A particle in a wavy disc with the harmonics 5 and 6

A hard wall follows (1.5ρ cos t, ρ sin t), with ρ = 1 + 0.1 cos 5t + 0.05 cos 6t. Bound the lowest eigenvalue λ of the continuum −∇² inside.

Bounds, including those on the sums u and v, are rounded outwards (lower ones down, upper ones up). Percentages come from the printed bounds.

The area is 1.509375π, so Faber–Krahn gives λ ≥ 3.831. In polar coordinates, these two sums solve −∇²ψ = k²ψ exactly, for k = 2.02 and 2.16:

u = J₀(2.02r) + 0.05 J₁(2.02r) cos θ + 0.62 J₂(2.02r) cos 2θ − 0.52 J₃(2.02r) cos 3θ − 0.9 J₄(2.02r) cos 4θ + 5.7 J₅(2.02r) cos 5θ + 13 J₆(2.02r) cos 6θ
v = J₀(2.16r) − 0.07 J₁(2.16r) cos θ + 0.56 J₂(2.16r) cos 2θ − 0.55 J₃(2.16r) cos 3θ − 0.8 J₄(2.16r) cos 4θ + 3.4 J₅(2.16r) cos 5θ + 6.6 J₆(2.16r) cos 6θ

Along the part of the wall that symmetry doesn't repeat, with each term rounded to three decimals and left out if that gives zero:

t | r, θ | u on the wall | v on the wall
0° | 1.725, 0.0° | −0.378 + 0.007 + 0.286 − 0.200 − 0.182 + 0.451 + 0.323 = 0.307 | −0.400 − 0.003 + 0.237 − 0.226 − 0.191 + 0.347 + 0.230 = −0.006
15° | 1.510, 10.1° | −0.277 + 0.016 + 0.283 − 0.143 − 0.095 + 0.167 + 0.079 = 0.030 | −0.335 − 0.016 + 0.252 − 0.167 − 0.103 + 0.131 + 0.057 = −0.181
30° | 1.202, 21.1° | −0.012 + 0.024 + 0.200 − 0.048 − 0.006 − 0.026 − 0.028 = 0.104 | −0.095 − 0.031 + 0.190 − 0.058 − 0.007 − 0.021 − 0.020 = −0.042
45° | 1.185, 33.7° | 0.006 + 0.022 + 0.102 + 0.020 + 0.040 − 0.090 − 0.040 = 0.060 | −0.077 − 0.028 + 0.098 + 0.024 + 0.045 − 0.072 − 0.029 = −0.039
60° | 1.260, 49.1° | −0.071 + 0.016 − 0.040 + 0.099 + 0.068 − 0.050 + 0.025 = 0.047 | −0.152 − 0.020 − 0.038 + 0.120 + 0.075 − 0.040 + 0.019 = −0.036
75° | 1.142, 68.1° | 0.052 + 0.010 − 0.186 + 0.086 − 0.002 + 0.073 + 0.023 = 0.056 | −0.031 − 0.013 − 0.178 + 0.105 − 0.002 + 0.059 + 0.017 = −0.043
90° | 0.950, 90.0° | 0.271 − 0.207 − 0.026 − 0.012 = 0.026 | 0.194 − 0.204 − 0.030 − 0.009 = −0.049
105° | 0.940, 111.9° | 0.282 − 0.011 − 0.148 − 0.054 − 0.001 − 0.030 + 0.008 = 0.046 | 0.206 + 0.015 − 0.145 − 0.067 − 0.001 − 0.024 + 0.006 = −0.010
120° | 1.146, 130.9° | 0.048 − 0.018 − 0.037 − 0.080 + 0.049 + 0.033 + 0.015 = 0.010 | −0.036 + 0.023 − 0.035 − 0.098 + 0.055 + 0.026 + 0.011 = −0.054
135° | 1.365, 146.3° | −0.167 − 0.018 + 0.113 − 0.026 + 0.064 + 0.168 − 0.087 = 0.047 | −0.242 + 0.021 + 0.104 − 0.032 + 0.071 + 0.133 − 0.063 = −0.008
150° | 1.443, 158.9° | −0.230 − 0.017 + 0.223 + 0.069 − 0.011 + 0.057 − 0.075 = 0.016 | −0.297 + 0.019 + 0.202 + 0.082 − 0.012 + 0.045 − 0.055 = −0.016
165° | 1.434, 169.9° | −0.223 − 0.019 + 0.281 + 0.130 − 0.081 − 0.134 + 0.060 = 0.014 | −0.291 + 0.021 + 0.255 + 0.155 − 0.088 − 0.106 + 0.043 = −0.011
180° | 1.425, 180.0° | −0.216 − 0.019 + 0.299 + 0.149 − 0.105 − 0.206 + 0.119 = 0.021 | −0.285 + 0.022 + 0.272 + 0.177 − 0.114 − 0.163 + 0.086 = −0.005

A fine grid with a bound on the second derivative proves u ≥ 0.0075 and v ≤ −0.0044 on the whole wall. As v(0) = 1, a nodal domain of v lies inside, so λ ≤ 2.16² = 4.6656. If u were negative somewhere inside, that nodal domain would have the level 2.02², and so by Faber–Krahn an area of at least 1.417π. For r ≤ 0.35, |Jₘ(x)| ≤ (x/2)ᵐ/m! gives u ≥ J₀(0.707) − 0.062 > 0. The remaining area 1.386875π is too small. So u is positive, and by Barta λ ≥ 2.02² = 4.0804. Linear programs for the coefficients, which must leave a margin for the gaps in the grid, give:

highest order | lower | upper | gap/upper | time
0 | 1.94 | 6.94 | 72% | 0.1 s
1 | 2.29 | 6.42 | 64% | 0.3 s
2 | 3.40 | 5.23 | 35% | 0.4 s
4 | 3.44 | 4.95 | 31% | 0.8 s
7 | 4.14 | 4.62 | 10% | 1.0 s
11 | 4.26 | 4.50 | 5.3% | 1.4 s
17 | 4.29 | 4.47 | 4.0% | 1.9 s

The best lower bound, 4.29, beats Faber–Krahn by 12%.